Local energies for the transverse-field Ising model on a graph of five sites and five bonds

The bonds ⟨ij⟩ are 1–2, 1–3, 2–4, 3–4, 4–5. With Pauli matrices, H = Σ J ZᵢZⱼ − Σ h Xᵢ. Enclose the lowest eigenvalue E₀ for
  (a) J = −1 on 2–4, 3–4 and 1 elsewhere; h = 2 on sites 4, 5 and 1 elsewhere
  (b) J = 1; h = 4 on sites 2, 3 and 1 elsewhere

Bounds are rounded outwards (lower ones down, upper ones up). Percentages come from the rounded numbers as printed.

(a) No off-diagonal element is positive, so by Perron–Frobenius some ground state is nonnegative and has every symmetry. Up to the site permutation (2 3), and flipping all spins, the amplitudes (with their weights) are ψ₁ on ↑↑↑↑↑ (2), ψ₂ on ↓↑↑↑↑ (2), ψ₃ on ↑↓↑↑↑ (4), ψ₄ on ↑↑↑↓↑ (2), ψ₅ on ↑↑↑↑↓ (2), ψ₆ on ↓↓↑↑↑ (4), ψ₇ on ↓↑↑↓↑ (2), ψ₈ on ↓↑↑↑↓ (2), ψ₉ on ↑↓↓↑↑ (2), ψ₁₀ on ↑↓↑↓↑ (4), ψ₁₁ on ↑↓↑↑↓ (4), ψ₁₂ on ↑↑↑↓↓ (2). The weight w counts the configurations that share an amplitude. H is symmetric for the squared norm Σ wψ², and ⟨H⟩ = Σ wψ(Hψ)/Σ wψ². On the amplitudes, H acts as
  (Hψ)₁ = ψ₁ − ψ₂ − 2ψ₃ − 2ψ₄ − 2ψ₅
  (Hψ)₂ = −ψ₁ − 3ψ₂ − 2ψ₆ − 2ψ₇ − 2ψ₈
  (Hψ)₃ = −ψ₁ + ψ₃ − ψ₆ − ψ₉ − 2ψ₁₀ − 2ψ₁₁
  (Hψ)₄ = −2ψ₁ + 3ψ₄ − ψ₇ − 2ψ₁₀ − 2ψ₁₂
  (Hψ)₅ = −2ψ₁ − ψ₅ − ψ₈ − 2ψ₁₁ − 2ψ₁₂
  (Hψ)₆ = −ψ₂ − ψ₃ + ψ₆ − 2ψ₁₀ − 2ψ₁₁ − ψ₁₂
  (Hψ)₇ = −2ψ₂ − ψ₄ − ψ₇ − 2ψ₉ − 2ψ₁₁
  (Hψ)₈ = −2ψ₂ − ψ₅ − 5ψ₈ − 2ψ₉ − 2ψ₁₀
  (Hψ)₉ = −2ψ₃ − 2ψ₇ − 2ψ₈ + ψ₉ − ψ₁₂
  (Hψ)₁₀ = −2ψ₃ − ψ₄ − 2ψ₆ − ψ₈ − ψ₁₀ − ψ₁₁
  (Hψ)₁₁ = −2ψ₃ − ψ₅ − 2ψ₆ − ψ₇ − ψ₁₀ − ψ₁₁
  (Hψ)₁₂ = −2ψ₄ − 2ψ₅ − 2ψ₆ − ψ₉ + 5ψ₁₂
The row sums are −6, −10, −6, −4, −8, −6, −8, −12, −6, −8, −8, −2, so E₀ ≥ −12 (Gershgorin).

For any positive ψ, the lowest level is a weighted average of the entry-by-entry ratios Hψ/ψ, as the overlap of ψ with that nonnegative ground state shows. So the least ratio is a lower bound (Barta), while ⟨H⟩ is an upper bound. ψ = (2, 3, 2, 1, 2, 2, 2, 4, 2, 2, 2, 1) gives Hψ = (−11, −27, −12, −9, −16, −12, −17, −36, −15, −17, −16, −7), with ratios −5.5, −9, −6, −9, −8, −6, −8.5, −9, −7.5, −8.5, −8, −7. The least gives E₀ ≥ −9, and ⟨H⟩ = (−44 − 162 − 96 − 18 − 64 − 96 − 68 − 288 − 60 − 136 − 128 − 14)/(8 + 18 + 16 + 2 + 8 + 16 + 8 + 32 + 8 + 16 + 16 + 2) = −587/75 ≤ −7.8266.

ψ = (5, 13, 5, 4, 7, 5, 8, 18, 7, 7, 6, 3) gives Hψ = (−40, −106, −38, −26, −53, −42, −64, −151, −58, −55, −48, −24), with ratios of about −8, −8.15, −7.6, −6.5, −7.57, −8.4, −8, −8.39, −8.29, −7.86, −8, −8. The least gives E₀ ≥ −42/5 = −8.4, and ⟨H⟩ = (−400 − 2756 − 760 − 208 − 742 − 840 − 1024 − 5436 − 812 − 1540 − 1152 − 144)/(50 + 338 + 100 + 32 + 98 + 100 + 128 + 648 + 98 + 196 + 144 + 18) = −7907/975 ≤ −8.1097.

Hence −8.4 ≤ E₀ ≤ −8.1097, a gap of 9.3% of the trial energy's depth below the best unsymmetrized configuration (at −5). Numerically (uncertified) E₀ ≈ −8.1306, so the lower bound has 93% of the slack.

(b) Now
  (Hψ)₁ = 5ψ₁ − ψ₂ − 8ψ₃ − ψ₄ − ψ₅
  (Hψ)₂ = −ψ₁ + ψ₂ − 8ψ₆ − ψ₇ − ψ₈
  (Hψ)₃ = −4ψ₁ + ψ₃ − ψ₆ − 4ψ₉ − ψ₁₀ − ψ₁₁
  (Hψ)₄ = −ψ₁ − ψ₄ − ψ₇ − 8ψ₁₀ − ψ₁₂
  (Hψ)₅ = −ψ₁ + 3ψ₅ − ψ₈ − 8ψ₁₁ − ψ₁₂
  (Hψ)₆ = −4ψ₂ − ψ₃ + ψ₆ − ψ₁₀ − ψ₁₁ − 4ψ₁₂
  (Hψ)₇ = −ψ₂ − ψ₄ − 5ψ₇ − ψ₉ − 8ψ₁₁
  (Hψ)₈ = −ψ₂ − ψ₅ − ψ₈ − ψ₉ − 8ψ₁₀
  (Hψ)₉ = −8ψ₃ − ψ₇ − ψ₈ − 3ψ₉ − ψ₁₂
  (Hψ)₁₀ = −ψ₃ − 4ψ₄ − ψ₆ − 4ψ₈ − ψ₁₀ − ψ₁₁
  (Hψ)₁₁ = −ψ₃ − 4ψ₅ − ψ₆ − 4ψ₇ − ψ₁₀ − ψ₁₁
  (Hψ)₁₂ = −ψ₄ − ψ₅ − 8ψ₆ − ψ₉ + ψ₁₂
The row sums are −6, −10, −10, −12, −8, −10, −16, −12, −14, −12, −12, −10, so E₀ ≥ −16.

ψ = (2, 2, 3, 3, 3, 2, 6, 3, 4, 3, 4, 2) gives Hψ = (−22, −25, −30, −37, −30, −24, −71, −36, −47, −36, −48, −24), with ratios of about −11, −12.5, −10, −12.33, −10, −12, −11.83, −12, −11.75, −12, −12, −12. The least gives E₀ ≥ −25/2 = −12.5, and ⟨H⟩ = (−88 − 100 − 360 − 222 − 180 − 192 − 852 − 216 − 376 − 432 − 768 − 96)/(8 + 8 + 36 + 18 + 18 + 16 + 72 + 18 + 32 + 36 + 64 + 8) = −1941/167 ≤ −11.6227.

ψ = (5, 6, 7, 9, 7, 6, 15, 9, 10, 9, 10, 6) gives Hψ = (−53, −71, −78, −107, −79, −68, −180, −104, −116, −104, −120, −68), with ratios of about −10.6, −11.83, −11.14, −11.89, −11.29, −11.33, −12, −11.56, −11.6, −11.56, −12, −11.33. The least gives E₀ ≥ −12, and ⟨H⟩ = (−530 − 852 − 2184 − 1926 − 1106 − 1632 − 5400 − 1872 − 2320 − 3744 − 4800 − 816)/(50 + 72 + 196 + 162 + 98 + 144 + 450 + 162 + 200 + 324 + 400 + 72) ≤ −11.6660.

Hence −12 ≤ E₀ ≤ −11.6660, a gap of 5.0% of the trial energy's depth below the best unsymmetrized configuration (at −5). Numerically E₀ ≈ −11.6874, so the lower bound has 94% of the slack.